Borromean windows of AABC and its parts, in Morse wells

Particles move in the three-dimensional continuum at zero total momentum, with H = Σkᵢpᵢ² + gΣxᵢⱼ v(rᵢⱼ), p = −i∇ and v(r) = 2 exp(−2r) − exp(−r). Here k = ħ²/2m is 1/2 for A, 1 for B and 1 for C, and x is 0.67 for AA, 1 for AB, 0.7 for AC and 1.3 for BC. Like particles are bosons. For AAB, AAC, ABC and AABC, numbered as written, bound the critical g above which H has negative spectrum. Which can be bound while none of their parts is?

Bounds are rounded outwards (lower ones down, upper ones up), which can only narrow a proved window. The table's ratios come from the printed bounds, and are also rounded outwards.

Counting nodes at zero energy shows that p² + gv first binds at g₀ ∈ [2.3818, 2.3819]. So a pair binds at g₀(kᵢ + kⱼ)/x, which is in [3.554, 3.556] for AA, [3.572, 3.573] for AB, [5.103, 5.105] for AC and [3.664, 3.665] for BC.
If the kinetic energy T is at least Σaᵢⱼpᵢⱼ², with each pᵢⱼ conjugate to rᵢⱼ, then H ≥ 0 for g ≤ g₀ min(a/x). The naive shares (kᵢ + kⱼ)/(number of bodies − 1) drop each pair's overall motion, and Hall and Post's (kᵢ + kⱼ)(mᵢ + mⱼ)/Σm do not. Better still, take a simplex with squared edges Dᵢⱼ, put (Dⱼₗ − Dᵢₗ)/2Dᵢⱼ of each spectator's pₗ into pᵢⱼ, match T whenever pᵢ = −pⱼ and the rest vanish, and tune D until a is nearly proportional to x. Shares and their equations are exact rationals, used unrounded, and decimals of a/x are rounded down. In the other direction, a trial state has negative energy above g = ⟨T⟩/⟨−Σxv⟩.

AAB. For AA and AB, the naive a/x = (0.7462, 3/4) gives 1.777, and Hall and Post's (1.194, 9/10) gives 2.143. Edges D₁₂ = 14 and D₁₃ = 17 give p₁₂ = (p₁ − p₂)/2 and p₁₃ = (p₁ − p₃)/2 + (3/34)p₂. Matching needs
a₁₂ + (98/289) a₁₃ = 1
(1/4) a₁₂ + (389/289) a₁₃ = 3/2
so T = (484/729) p₁₂² + (1445/1458) (p₁₃² + p₂₃²). Now a/x ≥ (0.9909, 0.9910), and nothing binds up to 2.360.

AAC. For AA and AC, the naive a/x = (0.7462, 15/14) gives 1.777, and Hall and Post's (1.194, 9/7) gives 2.843. Edges D₁₂ = 8 and D₁₃ = 13 give p₁₂ = (p₁ − p₂)/2 and p₁₃ = (p₁ − p₃)/2 + (5/26)p₂. Matching needs
a₁₂ + (32/169) a₁₃ = 1
(1/4) a₁₂ + (250/169) a₁₃ = 3/2
so T = (101/121) p₁₂² + (845/968) (p₁₃² + p₂₃²). Now a/x ≥ (1.245, 1.247), and nothing binds up to 2.965.

ABC. For AB, AC and BC, the naive a/x = (3/4, 15/14, 10/13) gives 1.786, and Hall and Post's (9/8, 45/28, 10/13) gives 1.832. Edges D₁₂ = 29, D₁₃ = 34 and D₂₃ = 35 give p₁₂ = (p₁ − p₂)/2 + (1/58)p₃, p₁₃ = (p₁ − p₃)/2 + (3/34)p₂ and p₂₃ = (p₂ − p₃)/2 + (1/14)p₁. Matching needs
a₁₂ + 0.1696 a₁₃ + (9/49) a₂₃ ≈ 1.5
0.2331 a₁₂ + a₁₃ + (16/49) a₂₃ ≈ 1.5
0.2675 a₁₂ + 0.3460 a₁₃ + a₂₃ ≈ 2
so T ≈ 1.105 p₁₂² + 0.7733 p₁₃² + 1.437 p₂₃². Now a/x ≥ (1.104, 1.104, 1.105), and nothing binds up to 2.629.

AABC. For AA, AB, AC and BC, the naive a/x = (0.4975, 1/2, 5/7, 20/39) gives 1.184, and Hall and Post's (0.9950, 3/4, 15/14, 20/39) gives 1.221. Edges D₁₂ = 43, D₁₃ = 50, D₁₄ = 61 and D₃₄ = 65 give p₁₂ = (p₁ − p₂)/2, p₁₃ = (p₁ − p₃)/2 + (7/100)p₂ + (1/25)p₄, p₁₄ = (p₁ − p₄)/2 + (9/61)p₂ + (15/122)p₃ and p₃₄ = (p₃ − p₄)/2 + (11/130)(p₁ + p₂). Matching needs
a₁₂ + 0.3698 a₁₃ + 0.2485 a₁₄ ≈ 1
(1/4) a₁₂ + 1.3249 a₁₃ + 0.1428 a₁₄ + 0.1725 a₃₄ ≈ 1.5
(1/4) a₁₂ + (17/80) a₁₃ + 1.4193 a₁₄ + 0.3418 a₃₄ ≈ 1.5
0.5832 a₁₃ + 0.7761 a₁₄ + a₃₄ ≈ 2
so T ≈ 0.5505 p₁₂² + 0.8268 (p₁₃² + p₂₃²) + 0.5788 (p₁₄² + p₂₄²) + 1.069 p₃₄². Now a/x ≥ (0.8215, 0.8267, 0.8268, 0.8220), and nothing binds up to 1.956.

Sums of correlated Gaussians (their number and time in brackets) give upper bounds. The last column is the critical g relative to the g at which one of the cluster's pairs first binds, so it is at most 1.
cluster | critical g ≥ | ≤, small basis | ≤, large basis | ratio
AAB | 2.360 | 2.842 (8, 0.2 s) | 2.818 (32, 2.0 s) | [0.663, 0.793]
AAC | 2.965 | 3.555 (8, 0.2 s) | 3.506 (32, 1.7 s) | [0.833, 0.987]
ABC | 2.629 | 3.171 (8, 0.1 s) | 3.126 (32, 0.8 s) | [0.735, 0.876]
AABC | 1.956 | 2.510 (10, 0.5 s) | 2.483 (48, 8.4 s) | [0.550, 0.699]
AAB is bound with no bound part for 2.818 < g ≤ 3.554. AAC is bound with no bound part for 3.506 < g ≤ 3.554. ABC is bound with no bound part for 3.126 < g ≤ 3.572. AABC has negative spectrum before any pair does, but AAB is only excluded up to 2.360, so which of them binds first is undecided.